Delsarte–Yudin and Cohn–Woo three-point bounds for 16 particles on the sphere S¹⁰ with the Riesz repulsion 1/r²

N = 16 classical particles lie on the unit sphere in ℝ¹¹, and r is the chord between two. The energy E sums 1/r² over all 120 pairs, and E₀ is its minimum.

Bounds are rounded outwards (lower ones down, upper ones up) after allowing for numerical error, which can move even a round value. The percentages that pairs and triples leave or close come from the printed bounds.

With t = x·y = 1 − r²/2, a pair has f(t) = 1/(2 − 2t). The zonal polynomials of S¹⁰ are P₁ = t, P₂ = (11t² − 1)/10, P₃ = (13t³ − 3t)/10, P₄ = (65t⁴ − 26t² + 1)/40, … By the addition theorem, each structure factor S_k = 1 + (1/8) Σ_pairs P_k(t) is a sum of squares. For h = Σ c_k P_k,
E = 128 c₀ − 8 h(1) + Σ_pairs (f − h) + 8 Σ_(k≥1) c_k S_k,
so E₀ ≥ 128 c₀ − 8 h(1) if h ≤ f and c₁, c₂, … ≥ 0.

Where should h touch f? The uniform moments are ⟨t^j⟩ = 0, 1/11, 0, … If S₁ to S_m vanished, a particle's 15 partners would have Σ t^j = 16⟨t^j⟩ − 1 = −1, 5/11, −1, … up to j = m. Rule m, the Gauss or Radau quadrature for these sums, puts w partners at each root t of a polynomial. As f's derivatives are nonnegative, its Hermite interpolant there is an h ≤ f. Each has c_k ≥ 0, and proves E₀ ≥ 8 Σ w f. The last column is the rule's own 1 + Σ w P_(m+1)(t), which no real configuration can make negative. All entries are calculated from the unrounded t and w.
m | polynomial | t (w) | f(t) | lower bound | S_(m+1)
1 | 15t + 1 | −1/15 (15) | 0.4688 | 56.24 | −0.43
2 | (t + 1)(77t + 3) | −1 (0.43), −0.039 (14.57) | 0.2500, 0.4813 | 56.949 | 0.74
At m = 3, 22t² + 55t + 3 has a root outside (−1, 1). Rule 2 has S₄ = 1.8, S₅ = 0.50, S₆ = 1.3, S₇ = 0.60, S₈ = 1.5, and nothing negative up to k = 14, so by duality those degrees add nothing.

For an explicit h of degree 2, round the nodes to −1, 0, 0 (doubled where h is tangent). Calculated unrounded and shown to 5 decimals, f's divided differences are
order 0: 0.25, 0.5, 0.5
order 1: 0.25, 0.5
order 2: 0.25
h = 0.25 + 0.25(t + 1) + 0.25(t + 1)t
= 0.5 + 0.5t + 0.25t²
= 0.52273 + 0.5 P₁ + 0.22727 P₂.
Here f − h = (t + 1)t² f⁽³⁾(ξ)/6 ≥ 0, h(1) = 1.25 and E₀ ≥ 56.90.

Could real particles follow rule 2? Call its shells A, B. The polynomials ℓ_a = Σ ℓ_ak P_k that are 1 on shell a and 0 on the others are −0.0405 − 1.0405 P₁, 1.0405 + 1.0405 P₁. Sums of their products would be uniform averages, so a pair in shell c, at t, would carry 16 Σ ℓ_ak ℓ_bk P_k(t)/n_k − ℓ_a(1)δ_bc − ℓ_b(1)δ_ac triangles with the other sides a and b, where n_k = 1, 11 counts harmonics. The table uses the unrounded t and ℓ.
ab on c | Gram determinant | count
AA on A | −4 | 0.614
AB on A | −1.079 | −1.181
BB on A | −0.006 | 15.749
AA on B | −1.079 | −0.035
AB on B | −0.006 | 0.467
BB on B | 0.995 | 13.1
The count is negative for AB on A and AA on B. The count is positive, although a negative determinant forbids the triangle, for AA on A, BB on A and AB on B.

For three distinct particles x, y, z let u = x·y, v = x·z, p = y·z − uv and q = (1 − u²)(1 − v²). The zonal polynomials of the azimuths about x become Q₀ = 1, Q₁ = p, Q₂ = (10p² − q)/9, Q₃ = (4p³ − pq)/3, Q₄ = (56p⁴ − 24p²q + q²)/33, Q₅ = (224p⁵ − 140p³q + 15pq²)/99, … Averaged over triples, M_k[i, j] = 14⟨u^i v^j Q_k⟩ + ⟨u^(i+j) (1 − u²)^k⟩ is positive semidefinite, by the same addition theorem, and the Gram determinant requires q ≥ p². A semidefinite program adds this up to total degree D, and interval arithmetic verifies its bound.
D | moments | nearest shells t (w) with w > 0.06, uncertified | lower bound | seconds
4 | 10 | −1 (0.4), −0.12 (2.2), −0.02 (12.4) | 57.004 | 0.09
6 | 22 | −0.9 (0.5), −0.07 (7.7), −0.0001 (6.8) | 57.063 | 0.3
8 | 40 | −1 (0.1), −0.94 (0.3), −0.28 (1.5), −0.02 (13.1) | 57.138 | 0.4
10 | 66 | −1 (0.4), −0.19 (3.3), 0 (11.4) | 57.142 | 2.6
12 | 101 | −1 (0.4), −0.19 (3.3), 0 (11.4) | no gain | 0.95
14 | 146 | −1 (0.4), −0.19 (3.3), 0 (11.4) | no gain | 3.3

The best of 1000 numerical descents has, numerically, 3 kinds of site (9 + 5 + 2). Its pairs lie at t = −1 (×1), −1/2 (×9), −1/4 (×10), 0 (×100), where f = 0.2500, 0.3333, 0.4000, 0.5000. Its verified energy gives 57.142 ≤ E₀ ≤ 57.251. Random positions average 67.50, so the correlation energy (the amount that the upper bound saves) is 10.25. Pairs alone leave 2.9% of the correlation energy. Triples close 18.2% of that at D = 4, 37.7% at D = 6, 62.6% at D = 8, 63.9% at D = 10, 63.9% at D = 12 and 63.9% at D = 14, leaving 1.1%.

At D = 8 the gain over pairs (uncertified) falls to 20% without M₁ and 14% without M₂. It stays above 95% without any one of q ≥ p², M₀, M₃ and M₄. At D = 10, S₁ to S₄ are 0, 0.037, 0.79, 1.7 in the relaxed optimum (where 0 means under 10⁻⁴) and 0, 0.033, 0.93, 1.4 in the trial. On the trial, the certificate's slack comes from M₂ (79%), pairs off the contacts (16%) and smaller terms (5%). No pair's slack can exceed the gap, so interval bounds on it show that a ground state has every r ≥ 0.67.